The low levels of He₄H₂⁹⁺ as a piece of the triangular lattice

Nuclei 1–6, of charges 1, 2, 2, 2, 2, 1, are fixed in the xy plane at (0,0), (1,1), (3,1), (5,1), (7,1) and (8,0), with x in units of 0.4 and y in units of 0.4√3. An electron in ℝ³, at distances r₁, …, r₆ from them, has H = −½Δ − 1/r₁ − 2/r₂ − 2/r₃ − 2/r₄ − 2/r₅ − 1/r₆ in atomic units. Which levels lie below −4.205, and in what order?

Bounds are rounded outwards (lower ones down, upper ones up). Gaps come from the printed bounds.

The point group C₂v makes the sites within {1,6}, {2,5} and {3,4} equivalent. Its 4 symmetry sectors are named here by a function that belongs to each, about the centroid, (s) being the invariant one. The second level of (s) is called 2(s). One s orbital on each of the 6 sites spans 3×(s) and 3×(x), and the 18 p orbitals span 6×(s), 6×(x), 3×(z) and 3×(xz).

The table gives the distances Rᵢⱼ and, from their unrounded values, the potential of the other charges Zⱼ and ⟨H⟩ (rounded up) in each nucleus's own 1s orbital.
site | to 1 | to 2 | to 3 | to 4 | to 5 | to 6 | Σ Zⱼ/Rᵢⱼ | 1s energy
1 | 0 | 0.8 | 1.39 | 2.12 | 2.88 | 3.2 | 5.89 | −5.21
2 | 0.8 | 0 | 0.8 | 1.6 | 2.4 | 2.88 | 6.18 | −7.77
3 | 1.39 | 0.8 | 0 | 0.8 | 1.6 | 2.12 | 7.44 | −8.89

By Birman–Schwinger, the levels below −(2.9)²/2 are as many as the eigenvalues above 2.9 of Σ ZᵢPᵢₙ/n, where Zᵢ is site i's charge and Pᵢₙ projects on its shell n of Sturmians (hydrogen orbitals with exponent 2.9) in the inner product of −½Δ + 4.205. Past shell N, replacing 1/n by 0 can only lower that count, and by 1/(N+1) only raise it. The larger count is finite once 10/(N+1) < 2.9, from N = 3 on. Interval arithmetic gives these numbers of levels in each sector, and of states in all:
N | (s) | (x) | (z) | (xz) | states | time
2 | ≥1 | ≥1 | ≥0 | ≥0 | ≥2 | 7 ms
3 | 2–8 | 1–6 | 0–3 | 0–1 | 3–18 | 20 ms
4 | 3–5 | 1–4 | 1 | 0–1 | 5–11 | 20 ms
6 | 4 | 2–3 | 1 | 1 | 8–9 | 50 ms
8 | 4 | 3 | 1 | 1 | 9 | 0.2 s
So exactly 9 states, not counting spin, lie below −4.205.

Moving the exponent from 2.9 until a count changes encloses each level E.
level | N=4 (0.1 s) | N=8 (0.5 s) | N=12 (5.0 s) | functions | last gap/(−E)
1(s) | [−10.1, −8.6] | [−9.75, −9.62] | [−9.718, −9.684] | 1092 | 0.4%
2(s) | [−7.72, −5.08] | [−6.93, −6.62] | [−6.863, −6.790] | 1092 | 1%
3(s) | [−5.88, −4.88] | [−5.649, −5.596] | [−5.6393, −5.6302] | 1092 | 0.2%
4(s) | [−4.98, −3.67] | [−4.54, −4.40] | [−4.507, −4.475] | 1092 | 0.7%
1(x) | [−9.04, −6.90] | [−8.45, −8.24] | [−8.403, −8.353] | 1092 | 0.6%
2(x) | [−6.41, −3.52] | [−5.38, −5.04] | [−5.309, −5.239] | 1092 | 1%
3(x) | [−5.27, −3.11] | [−4.66, −4.46] | [−4.618, −4.577] | 1092 | 0.9%
1(z) | [−5.73, −4.83] | [−5.560, −5.524] | [−5.5545, −5.5496] | 858 | 0.09%
1(xz) | [−4.84, −3.23] | [−4.484, −4.402] | [−4.471, −4.460] | 858 | 0.2%
Of 27 pairs of levels in different sectors, these columns order 10, 24 and 27. N = 12 proves 1(s) < 1(x) < 2(s) < 3(s) < 1(z) < 2(x) < 3(x) < 4(s) < 1(xz).

The first excitation, to 1(x), costs between 1.28 and 1.37.

With all lengths times 0.5, N = 12 gives 1(s) in [−15.463, −15.446], 1(x) in [−11.817, −11.790], 2(s) in [−8.230, −8.215], 3(s) in [−7.635, −7.615], 1(z) in [−7.8167, −7.8142], 2(x) in [−5.759, −5.741], 3(x) in [−5.170, −5.152], 4(s) in [−5.949, −5.928] and 1(xz) in [−5.3641, −5.3591]. So on the way 3(s) crosses 1(z), 2(x) crosses 4(s), 3(x) crosses 4(s) and 3(x) crosses 1(xz).